Partition function of an Ising spin glass on a 3×5 torus

Spins σ = ±1 on sites a to o have H = −ΣJσσ′ over 30 bonds.
J = 1: bl, cd, cm, de, fj, hi, lm
J = −1: dn, hm, ij, in, ko, no
J = 2: ak, ch, ej, fk, gl, kl, mn
J = −2: ab, ae, af, bc, bg, di, eo, fg, gh, jo
Bound ln Z at kT = 3.

Bounds are rounded outwards (lower ones down, upper ones up), and the gaps between them come from the printed numbers.

As a trial state, keep only the tree ab, ae, af, bc, di, ej, fg, gh, gl, ij, jo, kl, lm, mn. Correlations multiply along it, with t₁ = tanh(1/3) = 0.3215 and t₂ = tanh(2/3) = 0.5828, so the other bonds' J⟨σσ⟩ are: ak via fgl, 2t₂⁴; bg via af, 2t₂³; bl via afg, −t₂⁴; cd via baeji, −t₁t₂⁵; ch via bafg, −2t₂⁵; cm via bafgl, t₁t₂⁵; de via ij, t₁t₂²; dn via ijeafglm, t₁²t₂⁷; eo via j, 2t₂²; fj via ae, t₂³; fk via gl, −2t₂³; hi via gfaej, −t₁t₂⁵; hm via gl, t₁t₂²; in via jeafglm, −t₁²t₂⁶; ko via lgfaej, −t₂⁷; no via mlgfaej, −t₁t₂⁷. Gibbs–Bogoliubov adds (2t₂² + 2t₁t₂² + t₂³ + t₂⁴ − 2t₂⁵ − t₁t₂⁵ − t₂⁷ − t₁²t₂⁶ − t₁t₂⁷ + t₁²t₂⁷)/T to 15 ln 2 + 12 ln cosh(2/3) + 2 ln cosh(1/3), so ln Z ≥ 13.337. Retuning the tree's correlations gives 13.555, with ej moving most, to 0.89.

If a random tree contains each bond with probability ρ, then H is the mean of tree models with couplings J/ρ, and convexity bounds ln Z from above. With the three trees
ab, ae, ak, ch, de, ej, fk, gl, hi, hm, in, kl, ko, no
ab, af, ak, bc, bg, bl, di, dn, ej, fj, gh, ij, jo, lm
ae, af, bc, cd, ch, cm, di, eo, fg, fk, gh, jo, kl, mn
equally likely, ln Z ≤ 15 ln 2 + (37/3) ln cosh(1) + (5/3) ln cosh(2) ≤ 17.956. Weighting all spanning trees by Π|J| makes ρ = |J| times the effective resistance: it runs from about 0.30 on bl to about 0.65 on mn. The unrounded values give 17.893.

Any n sites can hold Σρ ≤ n − 1, and within that limit the best ρ evens out |J|/ρ. Taking the densest part each time, and then contracting it, gives the bonds among a, b, f, g, k, l, with Σ|J| = 17 for five tree bonds; then the rest, with Σ|J| = 30 for nine tree bonds. So ln Z ≤ 15 ln 2 + 5 ln cosh(17/15) + 9 ln cosh(10/9) ≤ 17.779, whatever the signs.

Splitting Z by the relative signs of some spins merges them into one, which feels the sum of their fields. Each line bounds one branch's ln Z with its own best ρ, after any constant ΣJσσ′/T among the merged spins.
f = l: field −2a + b + j + 4k + m; 14 ln 2 + 2 ln cosh(4/3) + 3 ln cosh(10/9) + 8 ln cosh(25/24) ≤ 16.4084
f = −l: field −2a − b − 4g + j − m; 14 ln 2 + ln cosh(4/3) + 2 ln cosh(7/6) + 9 ln cosh(29/27) + ln cosh(1) ≤ 16.3991
f = l = a: field −b − 2e + j + 6k + m; −2/3 + 13 ln 2 + ln cosh(2) + 3 ln cosh(10/9) + 8 ln cosh(23/24) ≤ 14.452
f = l = −a: field 3b + 2e + j + 2k + m; 2/3 + 13 ln 2 + 11 ln cosh(34/33) + ln cosh(1) ≤ 15.139
f = −l = a: field −3b − 2e − 4g + j + 2k − m; −2/3 + 13 ln 2 + 2 ln cosh(3/2) + 9 ln cosh(29/27) + ln cosh(1) ≤ 14.911
f = −l = −a: field b + 2e − 4g + j − 2k − m; 2/3 + 13 ln 2 + ln cosh(4/3) + 10 ln cosh(16/15) + ln cosh(1) ≤ 15.674
The table sums Z over these branches and those of further splits, giving each its own retuned tree for the lower bound. The spins are picked greedily for the upper bound, in an untimed search. Gaps are relative to ln Z − 15 ln 2, which by enumeration is 3.881.
spins merged | ln Z ≥ | ln Z ≤ | gap | time
fl | 13.723 | 17.097 | 87% | 0.2 s
fla | 13.787 | 16.527 | 71% | 0.4 s
flao | 13.915 | 16.128 | 57% | 0.6 s
flaoc | 14.059 | 15.977 | 49% | 0.9 s
flaocg | 14.138 | 15.284 | 30% | 2 s
flaocgi | 14.201 | 14.893 | 18% | 2 s
flaocgin | 14.255 | 14.546 | 7.5% | 4 s

Of five rings of 3 bonds, afk, bgl, chm and din are frustrated; of 15 rings of 4 bonds, ablk, aeok, bchg, bcml, cdih, cdnm, deon and fglk are frustrated. Enumeration gives the levels −29 (×8), −27 (×20), −25 (×60), −23 (×118), … and ln Z = 14.278. Bethe's choice ρ = 1 gives 14.634, which the bounds already show to be too high. At other temperatures, without branching, ln Z is bounded as follows.
T | tree ≥ | exact | reweighted ≤
12 | 10.57 | 10.67 | 10.94
6 | 11.14 | 11.46 | 12.49
3/2 | 21.53 | 22.38 | 32.19
3/4 | 40.20 | 40.94 | 63.37